A ring of 23 squares around 2/5 of a flux quantum

· A · · · ·
· B C D E F
G H ○ ○ I J
K L M ○ N ·
O P Q R S ·
T U · V W ·

A flux f = 2/5 threads the hole ○, and the lettered unit squares are field-free, with Neumann walls. Bound the lowest eigenvalue λ₁ of the continuum magnetic Laplacian.

Bounds, including those on the difference between two levels, are rounded outwards (lower ones down, upper ones up). Gaps and that difference come from the printed bounds.

For an upper bound, let ψ have constant modulus, and let its phase change only across the strips from the hole to the outside: C, D and N of length 1; GH, IJ, MQ and RV of length 2; KLM of length 3. They cross at right angles in M, and add like resistors, to Σ1/length = 16/3, so λ₁ ≤ (4π/5)²/(23×16/3) ≤ 0.0515.

From below, split ψ into its means on the squares and a remainder, which costs at least π². That gives 1/λ₁ ≤ 1/a + 1/π², where a is the lowest level of the squares' graph Laplacian, with the phase 4π/5 on QR. Less 0.0249, that matrix has these Gaussian pivots:

square | neighbours | diagonal | pivot
A | B | 0.9751 | 0.975
B | A C H | 2.9751 | 1.950
C | B D | 1.9751 | 1.462
D | C E | 1.9751 | 1.291
E | D F I | 2.9751 | 2.201
F | E J | 1.9751 | 1.521
G | H K | 1.9751 | 1.975
H | B G L | 2.9751 | 1.637
I | E J N | 2.9751 | 2.369
J | F I | 1.9751 | 0.593
K | G L O | 2.9751 | 2.307
L | H K M P | 3.9751 | 2.586
M | L Q | 1.9751 | 1.588
N | I S | 1.9751 | 1.022
O | K P T | 2.9751 | 2.378
P | L O Q U | 3.9751 | 2.796
Q | M P R | 2.9751 | 1.708
R | Q S V | 2.9751 | 2.390
S | N R W | 2.9751 | 1.604
T | O U | 1.9751 | 1.377
U | P T | 1.9751 | 0.217
V | R W | 1.9751 | 1.257
W | S V | 1.9751 | 0.0012

All 23 are positive, so a > 0.0249 and λ₁ ≥ 0.0248. On Crouzeix–Raviart triangles of diameter h:

h | edges | Liu's bound | linear Ritz | gap/Ritz | time
1 | 155 | 0.0271 | 0.0340 | 20% | 20 ms
1/2 | 586 | 0.0289 | 0.0318 | 9.1% | 40 ms
1/4 | 2276 | 0.0297 | 0.0309 | 3.9% | 80 ms
1/8 | 8968 | 0.03008 | 0.03053 | 1.5% | 0.4 s

Given Liu's bound on a higher level, Lehmann–Goerisch with quartic elements encloses two.

f | graph bound | given | λ₁ | λ₂ | strips' bound
1/16 | 0.000663 | λ₃ ≥ 0.256 | 0.0008143 to 0.0008144 | 0.1551 to 0.1552 | 3π²/23552 ≤ 0.00126
1/8 | 0.00263 | λ₃ ≥ 0.267 | 0.003244 to 0.003245 | 0.1444 to 0.1446 | 3π²/5888 ≤ 0.00503
1/4 | 0.0103 | λ₃ ≥ 0.3 | 0.01272 to 0.01273 | 0.1155 to 0.1156 | 3π²/1472 ≤ 0.0202
3/8 | 0.0222 | λ₃ ≥ 0.335 | 0.02718 to 0.02720 | 0.08702 to 0.08704 | 27π²/5888 ≤ 0.0453
2/5 | 0.0248 | λ₃ ≥ 0.342 | 0.03030 to 0.03031 | 0.08214 to 0.08215 | 3π²/575 ≤ 0.0515
7/16 | 0.0284 | λ₃ ≥ 0.35 | 0.03458 to 0.03459 | 0.07591 to 0.07592 | 147π²/23552 ≤ 0.0617
1/2 | 0.0315 | λ₃ ≥ 0.358 | 0.03824 to 0.03825 | 0.07101 to 0.07102 | 3π²/368 ≤ 0.0805

At f = 1/2 they avoid crossing by 0.0327 to 0.0328, and the lower quartic state has these probabilities, in percent and uncertified:

   ·  3.7    ·    ·    ·    ·
   ·  3.9  1.9  0.4 <0.1  0.1
 6.3  5.5    ○    ○  0.4  0.3
 7.1  6.8  6.6    ○  1.7    ·
 7.7  7.4  6.4  4.8  3.6    ·
 8.1  8.0    ·  4.9  4.4    ·